Cluster expansion of a lattice gas on the two-layer bcc(110) film: how to share the energy among clusters

The infinite two-layer bcc(110) film consists of the integer points (x, y, z) with z = 0 or 1 and x + y + z even, with metric R² = x² + 2y² + 2z². Each site has an occupation n = 0 or 1, and H = Σ V nᵢnⱼ + Σ W nᵢnⱼnₖ − Σ μ nᵢ, counting each pair once, with couplings labelled by symmetry class. W acts on every image of the triangle (0,0,0), (1,1,0), (1,0,1) (4 per site).

class | R² | example | pairs per site
1 | 3 | (0,0,0) to (1,1,0), Δz = 0 | 2
1′ | 3 | (0,0,0) to (1,0,1), Δz = ±1 | 1
2 | 4 | (0,0,0) to (0,1,1), Δz = ±1 | 1

Bound the ground-state energy per site, E₀, for (V₁, V₁′, V₂, W, μ) = (3, 3, 1, 1, 16), (5, 5, 5, −2, 9) and (4, 2, −3, 1, 25).

With spatial averages θ = ⟨n⟩, P = ⟨nᵢnⱼ⟩ and T = ⟨nᵢnⱼnₖ⟩, the energy per site is E = 2V₁P₁ + V₁′P₁′ + V₂P₂ + 4WT − μθ. If a cluster's energy ε averages to E over its symmetry images, then E₀ ≥ min ε. Equal shares divide each coefficient by the number of such terms in the cluster. Optimized shares, from a linear program, move weight between terms that are congruent under the lattice's symmetries. Consistent marginals also allow differences of congruent products that are not in H, which average to zero too. Every bound is checked exactly on all states. The clusters need not be nested, and a site's letter also stands for its value.

sites | cluster | terms in θ, P₁, P₁′, P₂, T | states up to symmetry
4 | a (0,0,0), b (1,1,0), c (1,0,1), d (0,1,1) | 4, 2, 2, 2, 4 | 7
6 | a (0,0,0), b (1,1,0), c (0,2,0), d (1,0,1), e (0,1,1), f (1,2,1) | 6, 4, 3, 4, 8 | 24
8 | a (1,−1,0), b (0,0,0), c (2,0,0), d (1,1,0), e (0,−1,1), f (−1,0,1), g (1,0,1), k (0,1,1) | 8, 8, 5, 4, 12 | 88
9 | a (0,0,0), b (2,0,0), c (1,1,0), d (0,2,0), e (2,2,0), f (1,0,1), g (0,1,1), k (2,1,1), l (1,2,1) | 9, 8, 6, 6, 16 | 168
12 | a (1,−1,0), b (0,0,0), c (2,0,0), d (1,1,0), e (0,2,0), f (2,2,0), g (0,−1,1), k (2,−1,1), l (1,0,1), m (0,1,1), o (2,1,1), p (1,2,1) | 12, 12, 8, 9, 24 | 1120

The 4-site cluster can be checked by hand. The table below lists its states up to symmetry, with their sums of the terms in θ, P₁, P₁′, P₂, T, and their energies.
For (3, 3, 1, 1, 16), equal shares for (θ, P₁, P₁′, P₂, T) are (−4, 3, 3/2, 1/2, 1), which gives ε₁ ≥ −15/2.
For (5, 5, 5, −2, 9), equal shares are (−9/4, 5, 5/2, 5/2, −2), which gives ε₂ ≥ −9/4.
For (4, 2, −3, 1, 25), equal shares are (−25/4, 4, 1, −3/2, 1), which gives ε₃ ≥ −57/4.

abcd | sums of its terms | 2ε₁ | 4ε₂ | 4ε₃
0000 | 0, 0, 0, 0, 0 | 0 | 0 | 0
0001 | 1, 0, 0, 0, 0 | −8 | −9 | −25
0011 | 2, 1, 0, 0, 0 | −10 | 2 | −34
0101 | 2, 0, 1, 0, 0 | −13 | −8 | −46
0110 | 2, 0, 0, 1, 0 | −15 | −8 | −56
0111 | 3, 1, 1, 1, 1 | −12 | 5 | −57
1111 | 4, 2, 2, 2, 4 | −4 | 12 | −56

For (3, 3, 1, 1, 16), take particles only where x ≡ 0 mod 2 (4-site cell). Its moments (θ, P₁, P₁′, P₂, T) are (1/2, 0, 0, 1/2, 0), so E₀ ≤ −15/2. The table gives a lowest state of each cluster under equal shares, and its lower bounds. Gaps, in brackets, are relative to the ordering energy (a uniformly random configuration’s energy minus this one’s), −5 + 15/2 = 5/2. Consistent marginals gain nothing over optimized shares on these clusters. An entry “same” repeats the bound to its left.

sites | lowest state | equal | optimized
4 | 0110 | −15/2 | same
6 | 101101 | −26/3 (47%) | −15/2
8 | 10111101 | −39/5 (12%) | −15/2
9 | 110110110 | −10 (100%) | −15/2
12 | 011011110110 | −10 (100%) | −15/2

So E₀ = −15/2. On 6 sites equal shares pick 101101, which, averaged over the cluster's symmetries, gives ⟨be⟩ = 0 but ⟨ad⟩ = 1, although these are congruent.

For (5, 5, 5, −2, 9), take particles only where 2x + z ≡ 1 mod 4 (4-site cell). Its moments are (1/4, 0, 0, 0, 0), so E₀ ≤ −9/4. Gaps, in brackets, are relative to the ordering energy, −1/2 + 9/4 = 7/4. Consistent marginals gain nothing over optimized shares on these clusters.

sites | lowest state | equal | optimized
4 | 0001 | −9/4 | same
6 | 000101 | −3 (43%) | −9/4
8 | 00101001 | −27/8 (64%) | −9/4
9 | 110110000 | −4 (100%) | −9/4
12 | 000011110110 | −61/18 (65%) | −9/4

So E₀ = −9/4. On 6 sites equal shares pick 000101, which gives ⟨b⟩ = 0 but ⟨a⟩ = 1/2.

For (4, 2, −3, 1, 25), take vacancies only where 2x + z ≡ 0 mod 4 (4-site cell). Its moments are (3/4, 1/2, 1/2, 1/2, 1/4), so E₀ ≤ −57/4. Gaps, in brackets, are relative to the ordering energy, −41/4 + 57/4 = 4. Consistent marginals gain nothing over optimized shares on these clusters.

sites | lowest state | equal | optimized
4 | 0111 | −57/4 | same
6 | 101111 | −16 (44%) | −57/4
8 | 10111111 | −1781/120 (15%) | −57/4
9 | 110110110 | −56/3 (110%) | −57/4
12 | 011011110110 | −56/3 (110%) | −57/4

So E₀ = −57/4.

The linear programs for the two largest clusters took 0.08 s on 9 sites and 0.7 s on 12 sites.